Weighted cluster bounds for the spinless t–V model on a chain with pentagons and four sites per cell at n = 3/8

Spinless fermions move on an infinite one-dimensional lattice with sites A, B, C and D in each cell. Each cell's bonds, with the far end's cell offset in brackets, are of four types:
  α: A–B, C–B(1)
  β: A–D, C–D
  γ: A–C(1)
  δ: B–B(1)
Coordination numbers are 3 for A and C, 4 for B, and 2 for D.

  H = Σ_bonds [−t T_ij + V n_i n_j],

with T_ij = c†_i c_j + h.c. and n_i = c†_i c_i. Here t = 1 and V = 1. There are n = 3/8 fermions per site, or 3/2 per cell, and e is the ground-state energy per site. How well do clusters of 2 to 14 sites bound e from below?

Bounds are rounded outwards (lower ones down, upper ones up), and levels are rounded down unless marked “about”. Unless stated otherwise, gaps and percentages come from the printed numbers.

Single bonds. Sharing each site's terms equally among its bonds writes H − μ Σ n_i, with μ = −2.5, as a sum of two-site operators h.
  α, 2 per cell (1 = A, 2 = B): h = −T_12 + n_1 n_2 + (5/6) n_1 + 0.625 n_2. With N = 0 to 2 fermions the lowest levels are 0, 35/48 − (1/48)√2329 ≥ −0.2763 and 59/24.
  β, 2 per cell (1 = A, 2 = D): h = −T_12 + n_1 n_2 + (5/6) n_1 + 1.25 n_2. The levels are 0, 25/24 − (1/24)√601 ≥ 0.0201 and 37/12.
  γ, 1 per cell (1 = A, 2 = C): h = −T_12 + n_1 n_2 + (5/6)(n_1 + n_2). The levels are 0, −1/6 and 8/3.
  δ, 1 per cell (1 = B, 2 = B): h = −T_12 + n_1 n_2 + 0.625(n_1 + n_2). The levels are 0, −0.375 and 2.25.
A cell has ⟨Σ n_i⟩ = 1.5, so e ≥ [2 × (−0.2763) + 2 × (0) − 0.1667 − 0.375 − 2.5 × 1.5]/4 ≥ −1.2111.

Upper bounds come from trial states. Uncorrelated sites, filled at random, have energy 27/128. A Hartree–Fock state in a quadrupled cell (densities that differ by up to 0.42 on equivalent sites) gives e ≤ −0.5409. Matrix-product states of bond dimension 16, 40 and 100 give e ≤ −0.5516, −0.5522 and −0.5523. A gap is the distance from a lower bound to −0.5523, relative to the energy 27/128 + 0.5523 ≈ 0.7632 gained over the uncorrelated sites.

Anderson's clusters. Averaging a ground state over the lattice's symmetries keeps its energy and gives equivalent terms equal means. The equivalent sites are A ~ C. So if a cluster operator h has the same total coefficient, for each type of term, as one cell of H − μ Σ n_i, then 4e − 1.5μ = ⟨h⟩, which is at least the lowest level λ of h over all sectors of particle number. Each bound has its own best μ, and a cluster's means refer to a mixture of the lowest states of h with the right density. Several clusters (I, II, …) may share h, and then their λ add. In equal sharing, each of them counts once for every symmetric copy that it has per cell. The table gives the lower bound on e when each total is shared equally, and when the shares are optimized. Sites are named by position, so B1 is site B of cell 1.
row | sites | shape | bonds | largest sector | equal weights | optimized | gap | seconds
(a) | A0 B0 D0; A0 D0 C1; A0 B0 B1 | path; path; path | 1α 1β; 1β 1γ; 1α 1δ | 3 | −1.0272 | −1.0028 | 59% | <0.1
(b) | A0 D0 C1; A0 B0 B1 | path; path | 1β 1γ; 1α 1δ | 3 | −1.0969 | −1.0181 | 61% | <0.1
(c) | A0 B0 D0 B1; A0 C0 D0 C1 | path; path | 1α 1β 1δ; 2β 1γ | 6 | −0.9879 | −0.9201 | 48% | <0.1
(d) | A0 B0 D0 C1; B0 C0 A1 B1 | star; star | 1α 1β 1γ; 2α 1δ | 6 | −0.8641 | −0.8214 | 35% | <0.1
(e) | A0 B0 D0 B1 C1 | tree | 1α 1β 1γ 1δ | 10 | −0.8472 | −0.8142 | 34% | <0.1
(f) | A0 B0 C0 D0 B1 C1 | 5-ring, one dangling site | 2α 2β 1γ 1δ | 20 | −0.7356 | −0.7046 | 20% | <0.1
(g) | A0 B0 C0 D0 B1 C1 B2 | two 5-rings | 3α 2β 1γ 2δ | 35 | −0.6656 | −0.6381 | 11% | 0.1
(h) | A0 A1 B1 C1 D1 B2 C2 | 5-ring, two dangling sites | 2α 2β 2γ 1δ | 35 | −0.6923 | −0.6911 | 18% | <0.1
(i) | A0 B0 C0 D0 A1 B1 C1 D1 | 5-ring, 6-ring | 3α 4β 1γ 1δ | 70 | −0.7277 | −0.6852 | 17% | 0.1
(j) | A0 B0 C0 D0 A1 B1 C1 B2 | two 5-rings, one dangling site | 4α 2β 1γ 2δ | 70 | −0.7147 | −0.6351 | 11% | 0.2
(k) | A0 B0 C0 D0 A1 B1 C1 D1 B2 | three 5-rings | 4α 4β 1γ 2δ | 126 | −0.6532 | −0.6154 | 8.3% | 0.1
(l) | A0 B0 C0 D0 A1 B1 C1 D1 B2 C2 | three 5-rings, one dangling site | 4α 4β 2γ 2δ | 252 | −0.6343 | −0.6082 | 7.3% | 0.5
(m) | A0 B0 C0 D0 A1 B1 C1 D1 A2 B2 C2 D2 | three 5-rings, three 6-rings | 5α 6β 2γ 2δ | 924 | −0.6375 | −0.6004 | 6.3% | 1
(n) | A0 B0 C0 D0 A1 B1 C1 D1 A2 B2 C2 B3 | four 5-rings, one dangling site | 6α 4β 2γ 3δ | 924 | −0.6482 | −0.5949 | 5.6% | 1
(o) | A0 B0 C0 D0 A1 B1 C1 D1 A2 B2 C2 D2 B3 C3 | five 5-rings, one dangling site | 6α 6β 3γ 3δ | 3432 | −0.6111 | −0.5806 | 3.7% | 9
With equal weights (i), (j), (m) and (n) each lose to some smaller cluster. Optimized, (l) with 10 sites beats every equal-weight row.

Number the sites as listed, from 1. Row (a) has bonds α 12, β 13 in I, β 12, γ 13 in II and α 12, δ 23 in III. Its optimized weights, at μ = 0.34, round to
  h on I = −0.76 T_12 − 0.78 T_13 + 0.87 n_1 n_2 + 0.84 n_1 n_3 + 0.05 n_1 − 0.35 n_2 − 0.23 n_3.
  h on II = −1.22 T_12 − T_13 + 1.16 n_1 n_2 + n_1 n_3 + 0.1 n_1 − 0.59 n_3 − 0.11 n_2.
  h on III = −1.24 T_12 − T_23 + 1.13 n_1 n_2 + n_2 n_3 − 0.24 n_1 + 0.41 n_2 − 0.4 n_3.
With 0, 1, 2, … fermions the lowest levels are about 0.00, −1.224, −1.225, 1.18 on I; 0.00, −1.716, −1.717, 1.56 on II; 0.00, −1.582, −1.581, 1.90 on III. The proved minima give e ≥ [−1.2253 − 1.7171 − 1.5820 + 0.34 × 1.5]/4 = −1.0036. A separate certificate, not shown, has less rounded coefficients, and its own minima over all particle numbers give −1.0028.

Row (e) has bonds α 12, β 13, γ 15, δ 24. Its optimized weights, at μ = −0.51, round to
  h = −2 T_12 − 2 T_13 − T_15 − T_24 + 2 n_1 n_2 + 2 n_1 n_3 + n_1 n_5 + n_2 n_4 + 1.06 n_1 − 0.04 n_5 + 0.07 n_2 + 0.44 n_4 + 0.51 n_3.
The levels are about 0.00, −2.488, −2.492, −1.99, 0.21, 8.04. The proved minimum gives e ≥ [−2.4920 − 0.51 × 1.5]/4 ≥ −0.8143. A separate certificate with less rounded coefficients gives −0.8142.

Row (f) has bonds α 12 35, β 14 34, γ 16, δ 25. Its optimized weights, at μ = −0.14, round to
  h = −1.52 T_12 − 0.48 T_35 − 1.24 T_14 − 0.76 T_34 − T_16 − T_25 + 1.53 n_1 n_2 + 0.47 n_3 n_5 + 1.5 n_1 n_4 + 0.5 n_3 n_4 + n_1 n_6 + n_2 n_5 − 0.01 n_1 + 0.23 n_3 + 0.06 n_6 − 0.15 n_2 + 0.29 n_5 + 0.14 n_4.
The levels are about 0.00, −2.39, −2.611, −2.603, −1.52, 1.04, 6.56. The proved minimum gives e ≥ [−2.6114 − 0.14 × 1.5]/4 ≥ −0.7054. A separate certificate with less rounded coefficients gives −0.7046.

Row (k) has bonds α 12 36 56 79, β 14 34 58 78, γ 17, δ 26 69. In its certificate, at μ = −0.04, h is the sum over rows of the coefficient times the average of the operators.
operators | equal share | mean at equal shares (uncertified) | optimized coefficient, rounded
T_ij on α bonds, total −2:
  T_12, T_79 | 1/2 | 0.22 | −1.29
  T_36, T_56 | 1/2 | 0.54 | −0.71
T_ij on β bonds, total −2:
  T_14, T_78 | 1/2 | 0.41 | −1.16
  T_34, T_58 | 1/2 | 0.63 | −0.84
n_i n_j on α bonds, total 2:
  n_1 n_2, n_7 n_9 | 1/2 | 0.04 | 1.5
  n_3 n_6, n_5 n_6 | 1/2 | 0.10 | 0.5
n_i n_j on β bonds, total 2:
  n_1 n_4, n_7 n_8 | 1/2 | 0.11 | 1.73
  n_3 n_4, n_5 n_8 | 1/2 | 0.04 | 0.27
n_i on A and C, total 0.08:
  n_1, n_7 | 1/2 | 0.45 | −0.12
  n_3, n_5 | 1/2 | 0.43 | 0.2
n_i on B, total 0.04:
  n_2, n_9 | 2/3 | 0.15 | −0.28
  n_6 | 1/3 | 0.45 | 0.32
The terms that leave no choice add −T_17 − (T_26 + T_69)/2 + n_1 n_7 + (n_2 n_6 + n_6 n_9)/2 + 0.04(n_4 + n_8)/2.
The levels are about 0.00, −1.64, −2.13, −2.399, −2.406, −2.27, −1.55, −0.01, 2.33, 6.16. The proved minimum gives e ≥ [−2.4065 − 0.04 × 1.5]/4 ≥ −0.6167. A separate certificate with less rounded coefficients gives −0.6154. Equal weights let ⟨T_36⟩ exceed ⟨T_12⟩ by 0.32, and the optimum brings both to about 0.45.

Reweighting (k) gains 0.0378, or 37% of its gap at equal weights. By the unrounded bounds of separate runs, reweighting only T_ij gives 82% of that gain, only n_i gives 57% and only n_i n_j gives 33%. Reweighting all but T_ij gives 84%, all but n_i gives 94% and all but n_i n_j gives 93%.

The gap 0.0631 of (k) splits among the terms of H by the difference of their uncertified means:
term | coefficient per site | mean in the bound | in the best trial state | part of the gap
T_ij on α bonds | −0.5 | 0.4480 | 0.3920 | 0.0280
T_ij on β bonds | −0.5 | 0.5027 | 0.5533 | −0.0253
T_ij on γ bonds | −0.25 | 0.5449 | 0.4183 | 0.0317
T_ij on δ bonds | −0.25 | 0.3325 | 0.2283 | 0.0261
n_i n_j on α bonds | 0.5 | 0.0520 | 0.0487 | −0.0017
n_i n_j on β bonds | 0.5 | 0.0530 | 0.0562 | 0.0016
n_i n_j on γ bonds | 0.25 | 0.0670 | 0.0773 | 0.0026
n_i n_j on δ bonds | 0.25 | 0.0406 | 0.0409 | 0.0001

Result: −0.5806 ≤ e ≤ −0.5523, a gap of 3.7%. The lower bound comes from row (o), by a separate certificate that is not shown. The best mean-field energy found, −0.5409, is too high by 0.0114 to 0.0397.